Certifying the spin gap of a ring of 9 sites in the Hubbard model

The nine sites have one orbital each, and the nine bonds are 1–2–…–9 and 1–9. The Hamiltonian is H = −t Σ hᵢⱼ + U Σ nᵢ↑nᵢ↓, where hᵢⱼ = Σσ (c†ᵢσ cⱼσ + h.c.) hops along a bond. Here t = −1 and U = 1, so energies are in units of |t|.

For five electrons in this finite lattice model, E(S) is the lowest energy with total spin S. Which spin lies lowest, and by how much?

Bounds are rounded outwards (lower ones down, upper ones up). Gaps and percentages come from the rounded numbers.

The one-electron levels are −1.879 (twice), −1 (twice), 0.347 (twice), 1.532 (twice) and 2, so five free electrons leave an open shell, with one in the two orbitals at −1. That level is spanned by |1⟩ − |2⟩ + |4⟩ − |5⟩ + |7⟩ − |8⟩ and |1⟩ − |3⟩ + |4⟩ − |6⟩ + |7⟩ − |9⟩.

S | multiplets | free electrons | E(S) ≤ (numerical eigenvector)
1/2 | 1,890 | −8.52 | −7.940
3/2 | 1,008 | −7.64 | −7.248
5/2 | 126 | −5.41 | −5.411

The trial states suggest Δ = E(3/2) − E(1/2) ≈ 0.692, but a positive lower bound on Δ needs a lower bound on E(3/2) above −7.940. We minimize ⟨H⟩ over moments for which ⟨A†B⟩ is a positive semidefinite matrix, and verify the dual solution in interval arithmetic. The sector enters as ⟨A†Z⟩ = 0 for Z = Σnᵢ − 5 and the total Sᶻ − S and S⁺, which annihilate a multiplet's top state. Operators that lead to an impossible sector are set to annihilate the state. Moments are averaged over the 18 permutations of the sites that preserve H. Rung 0 draws A and B from 1, cᵢσ, nᵢ, nᵢ↑nᵢ↓, cᵢ↑cᵢ↓ and the spins Sᵢ, and each later rung adds a family, all together with adjoints, spin-rotated images and i ↔ j.

rung | added | moments | seconds | E(1/2) ≥ | E(3/2) ≥ | Δ ≥ | Δ ≤
0 | – | 43 and 43 | 0.1 | −8.518 | −7.639 | 0.301 | 1.270
1 | nᵢ↓cᵢ↑ on the 9 sites | 59 and 59 | 0.1 | −8.165 | −7.356 | 0.584 | 0.917
2 | Sᶻᵢcⱼ↑ + S⁻ᵢcⱼ↓ on the 9 bonds | 112 and 112 | 0.2 | −8.047 | −7.313 | 0.627 | 0.799
3 | Sᶻᵢcₖ↑ + S⁻ᵢcₖ↓ on the 9 pairs i, k two bonds apart | 197 and 197 | 0.4 | −8.022 | −7.299 | 0.641 | 0.774
4 | c†c and cc on all 36 pairs (the D, Q and G conditions) | 468 and 468 | 6.7 | −7.953 | −7.250 | 0.690 | 0.705
5 | nᵢcⱼ↑ on the 9 bonds | 554 and 554 | 4.1 | −7.953 | −7.250 | 0.690 | 0.705
6 | c†ⱼ↓cᵢ↑cᵢ↓ on the 9 bonds | 663 and 663 | 5.8 | −7.952 | −7.249 | 0.691 | 0.704
7 | the spin-½ parts of c†cc, one factor per site, on the 9 connected triples | 1114 and 1114 | 17 | −7.949 | −7.249 | 0.691 | 0.701

Rung 0 is the first to prove Δ > 0, and the last bracket is 1.4% as wide as the expected gap. For the other spins, a certified diagonalization gives E(5/2) ≥ −5.412. So the ground state is a doublet, and these bounds put every other spin at least 0.691 higher. Here the sectors are small enough for verified Cholesky factorizations of H − E. With the numerical eigenvectors they give −7.9408 ≤ E(1/2) ≤ −7.9407 and −7.2486 ≤ E(3/2) ≤ −7.2485, so 0.6921 ≤ Δ ≤ 0.6923. The differences of each rung's two lower bounds, 0.809, 0.734, 0.723, 0.703, 0.703, 0.703 and 0.700 from rung 1 on, are only estimates. At rung 7, a rotation-invariant mixture with only ⟨S²⟩ ≥ 15/4 has 519 moments and gives E(3/2) ≥ −7.276, a loss of 0.027. Keeping Sᶻ = 3/2 but dropping the condition on S⁺ gives −7.249, with no loss at these digits.

Some uncertified moments at rung 7, beside the symmetry-averaged trial states', are:

moment | S = 1/2, optimum | S = 1/2, trial | S = 3/2, optimum | S = 3/2, trial
⟨Sᶻ₁⟩ | 0.056 | 0.056 | 0.167 | 0.167
⟨h₁₂⟩ | −0.936 | −0.937 | −0.843 | −0.843
electrons per orbital at −1.879 | 1.977 | 1.980 | 1.493 | 1.493
electrons per orbital at −1.000 | 0.509 | 0.507 | 0.996 | 0.996
electrons per orbital at 0.347 | 0.008 | 0.007 | 0.008 | 0.008
electrons per orbital at 1.532 | 0.004 | 0.004 | 0.003 | 0.003
electrons per orbital at 2.000 | 0.003 | 0.003 | 0.002 | 0.002

For other values of U the first rungs give these lower bounds on Δ.

U | E(1/2) ≤ | E(3/2) ≤ | difference | rung 1 | rung 2 | rung 3 | rung 4 | rung 5 | rung 6 | rung 7
−8 | −19.633 | −13.748 | 5.885 | 4.901 | 5.107 | 5.253 | 5.870 | 5.870 | 5.870 | 5.870
−2 | −10.281 | −8.750 | 1.531 | 1.190 | 1.257 | 1.296 | 1.527 | 1.527 | 1.527 | 1.528
2 | −7.514 | −6.957 | 0.557 | 0.288 | 0.391 | 0.426 | 0.555 | 0.555 | 0.555 | 0.555
4 | −6.961 | −6.583 | 0.378 | −0.140 | 0.061 | 0.125 | 0.373 | 0.373 | 0.373 | 0.373
8 | −6.435 | −6.239 | 0.196 | −0.569 | −0.256 | −0.173 | 0.186 | 0.186 | 0.186 | 0.186
16 | −6.069 | −6.009 | 0.060 | −0.869 | −0.469 | −0.383 | 0.044 | 0.044 | 0.044 | 0.045